Building Bazley's bound for ¹A′, ³A′ and ³A″ in LiHeH⁴⁺ (isosceles triangle with apex angle 75°, R = 1.25 bohr)

Two electrons move in the continuum around fixed nuclei: He and H are each a distance R from Li, at an angle of 75°, where R = 1.25. In atomic units Ĥ = h₁ + h₂ + 1/r₁₂, with h = −∇²/2 − 2/r_He − 3/r_Li − 1/r_H. Energies omit the nuclear repulsion, 3/1.25 + 6/1.25 + 2/1.522 ≈ 8.514. The point group is Cs, with He at (0.80, 0, 0), Li at (−0.41, −0.31, 0) and H at (−0.39, 0.94, 0). In each of the sectors ¹A′ (totally symmetric), ³A′ and ³A″ (transforming like z), the levels are E₀ ≤ E₁ ≤ …, with each multiplet counted once. Which configurations carry the lower bound on E₀?

Bounds are rounded outwards (lower ones down, upper ones up). Gaps and percentages come from the printed numbers.

The states of h below −0.9 are counted by the eigenvalues above 1 of its Birman–Schwinger kernel. Expanding that in 1950 Sturmians, with a bound on the rest, shows that eigenvalue number 30 is at most 0.966, so there are only 29: 19×a′ + 10×a″. Gaussian orbitals |i⟩ approximate those, and 6×a′ + 3×a″ more, marked °, allow for correlation. Bounds on their residuals prove h ≥ Σ eᵢ|i⟩⟨i| − 0.9(1 − P), where P projects on all 38. These are the main ones used below, with their radius about the centre of charge, their mean inverse distance from each kind of centre (which shows where they sit) and their e:

orbital | √⟨r²⟩ | ⟨1/r_He⟩ | ⟨1/r_Li⟩ | ⟨1/r_H⟩ | e
1a′ | 0.723 | 0.92 | 2.87 | 0.83 | −6.998
2a′ | 1.03 | 2.08 | 1.11 | 0.70 | −4.712
3a′ | 1.25 | 0.77 | 0.93 | 1.42 | −3.549
1a″ | 1.34 | 0.77 | 0.92 | 0.69 | −3.075
4a′ | 1.8 | 0.58 | 0.89 | 0.56 | −2.608
5a′ | 1.7 | 0.84 | 0.82 | 0.66 | −2.253
6a′ | 2.0 | 0.71 | 0.61 | 0.66 | −2.082
2a″ | 2.0 | 0.65 | 0.62 | 0.51 | −1.924
7a′ | 2.3 | 0.66 | 0.59 | 0.48 | −1.918
4a″ | 2.9 | 0.43 | 0.48 | 0.40 | −1.556
10a′ | 3.5 | 0.35 | 0.46 | 0.35 | −1.369
10a″ | 4.9 | 0.27 | 0.29 | 0.26 | −0.934
20a′° | 2.2 | 0.77 | 1.36 | 0.65 | −0.667
25a′° | 2.1 | 0.89 | 2.11 | 0.68 | −0.125
13a″° | 2.4 | 0.70 | 1.25 | 0.61 | −0.090

Without repulsion a configuration has its bare energy, the sum of its e. A state with an electron outside P is only known to lie above −6.998 − 0.9 = −7.898, a ceiling on every bound from these orbitals. Bazley's projection restores part of the repulsion: by Cauchy–Schwarz, 1/r₁₂ is at least the operator that is (Q r₁₂ Q)⁻¹ on a set Q of configurations and 0 elsewhere, so that replacement lowers every level. A bound is set either by an eigenvalue of the matrix inside Q or by something left outside. Q starts from the lowest configuration. Each later step adds the lowest one outside if that holds the bound down, and otherwise the one that gains most at that step. The first few give a certificate: with their bare energies D on a diagonal and a rounded matrix M ≥ Q r₁₂ Q, completing squares in D + M⁻¹ − x leaves as many negative ones as there are eigenvalues below x. That is done with the exact M⁻¹ and shown rounded, without terms under 0.0005, and rounding M and x can leave it a little below the table's row for the same configurations. The conclusions use each table's last row, and not these short certificates.

¹A′ has 25·26/2 (a′⊗a′) + 13·14/2 (a″⊗a″) = 416 configurations. From above, 256 correlated Gaussians give −12.3762, which leaves 1.6198 to recover from bare (1a′)².

added to Q | its bare energy | bound set by | E₀ ≥ | recovered
(1a′)² | −6.998 − 6.998 = −13.996 | Q's matrix | −12.695 | 80.3%
1a′ 4a′ | −6.998 − 2.608 = −9.606 | Q's matrix | −12.665 | 82.2%
1a′ 2a′ | −6.998 − 4.712 = −11.710 | Q's matrix | −12.639 | 83.8%
1a′ 20a′° | −6.998 − 0.667 = −7.665 | Q's matrix | −12.628 | 84.5%
1a′ 10a′ | −6.998 − 1.369 = −8.367 | Q's matrix | −12.612 | 85.4%
1a′ 25a′° | −6.998 − 0.125 = −7.123 | Q's matrix | −12.597 | 86.4%
(2a′)² | −4.712 − 4.712 = −9.424 | Q's matrix | −12.587 | 87.0%
all 416 |  | Q's matrix | −12.490 | 93.0%

For the first three, with x = −12.64:

rows of M | rows of M⁻¹, to four decimals | diagonal of D + M⁻¹ − x
0.769  −0.184  −0.191 | 1.3877  0.1440  0.2127 | 0.0317
−0.184  1.642  0.089 | 0.1440  0.6264  −0.0238 | 3.6604
−0.191  0.089  1.186 | 0.2127  −0.0238  0.8792 | 1.8092

The quadratic form is about 3.660(v₂ + 0.039v₁ − 0.007v₃)² + 1.809(v₃ + 0.118v₁)² + 0.0008v₁². Outside Q nothing is below 1a′ 3a′ at −10.547, so E₀ ≥ −12.64, against the table's −12.639.

³A′ has 25·24/2 (a′⊗a′) + 13·12/2 (a″⊗a″) = 378 configurations. From above, 256 correlated Gaussians give −10.9102, which leaves 0.7998 to recover from bare 1a′ 2a′.

added to Q | its bare energy | bound set by | E₀ ≥ | recovered
1a′ 2a′ | −6.998 − 4.712 = −11.710 | Q's matrix | −10.992 | 89.8%
2a′ 4a′ | −4.712 − 2.608 = −7.320 | Q's matrix | −10.985 | 90.6%
2a′ 5a′ | −4.712 − 2.253 = −6.965 | Q's matrix | −10.980 | 91.3%
1a′ 7a′ | −6.998 − 1.918 = −8.916 | Q's matrix | −10.975 | 91.9%
2a′ 20a′° | −4.712 − 0.667 = −5.379 | Q's matrix | −10.971 | 92.4%
2a′ 10a′ | −4.712 − 1.369 = −6.081 | Q's matrix | −10.966 | 93.0%
1a′ 6a′ | −6.998 − 2.082 = −9.080 | Q's matrix | −10.963 | 93.4%
all 378 |  | Q's matrix | −10.927 | 97.9%

For the first three, with x = −10.981:

rows of M | rows of M⁻¹, to four decimals | diagonal of D + M⁻¹ − x
1.393  −0.177  −0.152 | 0.7313  0.0586  0.0549 | 0.0023
−0.177  2.092  0.123 | 0.0586  0.4845  −0.0268 | 4.1455
−0.152  0.123  1.893 | 0.0549  −0.0268  0.5344 | 4.5504

The quadratic form is about 4.550(v₃ + 0.012v₁ − 0.006v₂)² + 4.145(v₂ + 0.014v₁)² + 0.0008v₁². Outside Q nothing is below 1a′ 3a′ at −10.547, so E₀ ≥ −10.981, against the table's −10.980.

³A″ has 25·13 (a′⊗a″) = 325 configurations. From above, 256 correlated Gaussians give −9.2989, which leaves 0.7741 to recover from bare 1a′ 1a″.

added to Q | its bare energy | bound set by | E₀ ≥ | recovered
1a′ 1a″ | −6.998 − 3.075 = −10.073 | Q's matrix | −9.385 | 88.9%
1a′ 4a″ | −6.998 − 1.556 = −8.554 | Q's matrix | −9.371 | 90.7%
1a″ 4a′ | −3.075 − 2.608 = −5.683 | Q's matrix | −9.365 | 91.5%
1a′ 13a″° | −6.998 − 0.090 = −7.088 | Q's matrix | −9.358 | 92.4%
1a′ 10a″ | −6.998 − 0.934 = −7.932 | Q's matrix | −9.351 | 93.3%
2a′ 2a″ | −4.712 − 1.924 = −6.636 | Q's matrix | −9.348 | 93.7%
1a′ 2a″ | −6.998 − 1.924 = −8.922 | Q's matrix | −9.346 | 93.9%
all 325 |  | Q's matrix | −9.316 | 97.8%

For the first three, with x = −9.365:

rows of M | rows of M⁻¹, to four decimals | diagonal of D + M⁻¹ − x
1.453  −0.337  −0.184 | 0.7158  0.0871  0.0579 | 0.0078
−0.337  2.738  0.046 | 0.0871  0.3760  −0.0006 | 1.1870
−0.184  0.046  2.206 | 0.0579  −0.0006  0.4581 | 4.1401

The quadratic form is about 4.140(v₃ + 0.014v₁)² + 1.187(v₂ + 0.073v₁)² + 0.0006v₁². Outside Q nothing is below 1a′ 2a″ at −8.922, so E₀ ≥ −9.365.

Taking out of the full Q every configuration with an orbital of one symmetry lowers the bounds by:

orbitals | ¹A′ | ³A′ | ³A″
a′ | 1.506 (to bare (1a′)²) | 0.783 (to bare 1a′ 2a′) | 0.757 (to bare 1a′ 1a″)
a″ | 0.019 | 0.003 | 0.757 (to bare 1a′ 1a″)

The full bounds took 24 s. In the vector that attains each (uncertified), the slack comes from the projected repulsion and from replacing h by e. Those two parts reach from the unrounded bound up to that vector's own true energy, and so need not add up to the gap to the Gaussians' upper bound. That gap is also given relative to the ionization energy (the ion's ground energy, from a separate trial function, less this level's upper bound: −6.993 + 12.376 = 5.383 for ¹A′, −6.993 + 10.910 = 3.917 for ³A′, −6.993 + 9.298 = 2.305 for ³A″).

sector | leading weights | true − projected repulsion | ⟨h₁ + h₂⟩ − bare | gap
¹A′ | (1a′)² 0.967, 1a′ 2a′ 0.022, 1a′ 4a′ 0.0040 | 1.5175 − 1.4016 = 0.1159 | 0.0139 | 0.1138 (2.1%)
³A′ | 1a′ 2a′ 0.995, 1a′ 7a′ 0.00082, 1a′ 6a′ 0.00078 | 0.7761 − 0.7671 = 0.0090 | 0.0090 | 0.0168 (0.43%)
³A″ | 1a′ 1a″ 0.979, 1a′ 4a″ 0.010, 1a′ 2a″ 0.0045 | 0.7325 − 0.7211 = 0.0114 | 0.0087 | 0.0171 (0.74%)